The order of the low levels of two electrons on six charges 1/2 (triangular prism, R = 3 bohr)

Two electrons move in the continuum around fixed point charges: a right triangular prism with every edge R has X(1), X(2) and X(3) at its base, and X(4), X(5) and X(6) above them in that order, where R = 3. In atomic units Ĥ = h₁ + h₂ + 1/r₁₂, with h = −∇²/2 − (1/2)/r_X(1) − (1/2)/r_X(2) − (1/2)/r_X(3) − (1/2)/r_X(4) − (1/2)/r_X(5) − (1/2)/r_X(6). Energies omit the Coulomb energy among the centres, 9·(1/4)/3 + 6·(1/4)/4.243 ≈ 1.104. The point group is D3h, with X(1) at (1.73, 0, −1.50) and the others placed by symmetry. Levels are numbered 1¹A₁′, 2¹A₁′, … in each sector. How much of their order can be proved?

Bounds are rounded outwards (lower ones down, upper ones up). Gaps come from the printed numbers.

The states of h below −0.207 are counted by the eigenvalues above 1 of its Birman–Schwinger kernel. Expanding that in 1710 Sturmians, with a bound on the rest, shows that eigenvalue number 30 is at most 0.947, so there are only 29: 6×a₁′ + 4×a₂″ + 6×e′ + 3×e″ + a₂′. Gaussian orbitals |i⟩ approximate those, and 2×a₁′ + e″ + e′ more allow for correlation. Bounds on their residuals prove h ≥ Σ eᵢ|i⟩⟨i| − 0.207(1 − P), where P projects on all 35. These are the main ones used below, with their radius about the centre of charge and their e:

orbital | √⟨r²⟩ | e
1a₁′ | 2.34 | −1.0038
1a₂″ | 2.99 | −0.7648
1e′ | 3.08 | −0.7198
1e″ | 3.88 | −0.5050
2a₁′ | 4.7 | −0.4904
3a₁′ | 4.4 | −0.4469
2e′ | 4.5 | −0.4391

Without repulsion a configuration has its bare energy, the sum of its e. A state with an electron outside P is only known to lie above −1.0038 − 0.207 = −1.2108, a ceiling on every bound from these orbitals. Bazley's projection restores part of the repulsion: by Cauchy–Schwarz, 1/r₁₂ is at least the operator that is (Q r₁₂ Q)⁻¹ on a set Q of configurations and 0 elsewhere, so that replacement lowers every level. Here Q holds all 1225 products, and the true Ĥ in the same space gives upper bounds (28 s). Each gap is relative to the level's distance below the one-electron ion at −1.004.

level | leading configuration (uncertified) | its bare energy | lower | upper | gap
1¹A₁′ | (1a₁′)² 91% | −1.0038 − 1.0038 = −2.0076 | −1.658 | −1.649 | 1.4%
1³A₂″ | 1a₁′ 1a₂″ 97% | −1.0038 − 0.7648 = −1.7686 | −1.512 | −1.507 | 0.99%
1³E′ | 1a₁′ 1e′ 96% | −1.0038 − 0.7198 = −1.7236 | −1.466 | −1.460 | 1.3%
1¹A₂″ | 1a₁′ 1a₂″ 86% | −1.0038 − 0.7648 = −1.7686 | −1.413 | −1.396 | 4.3%
1¹E′ | 1a₁′ 1e′ 84% | −1.0038 − 0.7198 = −1.7236 | −1.390 | −1.377 | 3.5%
1¹E″ | 1a₁′ 1e″ 61% | −1.0038 − 0.5050 = −1.5088 | −1.294 | −1.289 | 1.8%
1³A₁′ | 1a₁′ 2a₁′ 89% | −1.0038 − 0.4904 = −1.4942 | −1.288 | −1.284 | 1.4%
2¹A₁′ | (1a₂″)² 46% | −0.7648 − 0.7648 = −1.5296 | −1.276 | −1.271 | 1.9%
1³E″ | 1a₁′ 1e″ 88% | −1.0038 − 0.5050 = −1.5088 | −1.270 | −1.261 | 3.5%
3¹A₁′ | 1a₁′ 2a₁′ 70% | −1.0038 − 0.4904 = −1.4942 | −1.262 | −1.254 | 3.2%
2¹E′ | 1a₁′ 2e′ 68% | −1.0038 − 0.4391 = −1.4429 | −1.243 | −1.239 | 1.7%
2³A₁′ | 1a₁′ 3a₁′ 86% | −1.0038 − 0.4469 = −1.4507 | −1.235 | −1.230 | 2.2%
2³E′ | 1a₁′ 2e′ 85% | −1.0038 − 0.4391 = −1.4429 | −1.229 | −1.224 | 2.3%
2³E″ | 1a₂″ 1e′ 93% | −0.7648 − 0.7198 = −1.4846 | −1.228 | −1.220 | 3.7%

The same calculation puts every other level at −1.212 or above, so exactly 4·1 + 3·2 + 3·3 + 4·6 = 43 states lie lower, counting each level's spin and spatial degeneracy. The proved order is 1¹A₁′ < 1³A₂″ < 1³E′ < 1¹A₂″ < 1¹E′ < 1¹E″ < 1³A₁′ < 2¹A₁′ < {1³E″, 3¹A₁′} < 2¹E′ < 2³A₁′ < {2³E′, 2³E″}, with overlapping enclosures in braces. Repulsion puts 1³E′ below 1¹A₂″, although 1a₁′ 1e′ starts 0.0450 above 1a₁′ 1a₂″.

Separate Temple–Lehmann bounds with correlated Gaussians narrow 1¹A₁′ to [−1.65142392, −1.65142193], 1³A₂″ to [−1.50838889, −1.50838526] and 1³E′ to [−1.4617296, −1.4617128].

Where one configuration makes up at least half of both a triplet and a singlet of the same symmetry, the best of these enclosures test Hund's rule. The means are those of the pure configuration in each spin:

configuration | levels | ⟨r₁₂⟩ | ⟨1/r₁₂⟩ | singlet − triplet | lower level
1a₁′ 1a₂″ | 1³A₂″, 1¹A₂″ | 4.09, 2.94 | 0.277, 0.440 | [0.09538526, 0.11238889] | triplet
1a₁′ 1e′ | 1³E′, 1¹E′ | 4.06, 3.11 | 0.280, 0.415 | [0.0717128, 0.0847296] | triplet
1a₁′ 2a₁′ | 1³A₁′, 3¹A₁′ | 4.96, 4.79 | 0.233, 0.296 | [0.022, 0.034] | triplet
1a₁′ 1e″ | 1³E″, 1¹E″ | 4.27, 4.16 | 0.270, 0.316 | [−0.033, −0.019] | singlet
1a₁′ 2e′ | 2³E′, 2¹E′ | 4.74, 4.67 | 0.244, 0.269 | [−0.019, −0.010] | singlet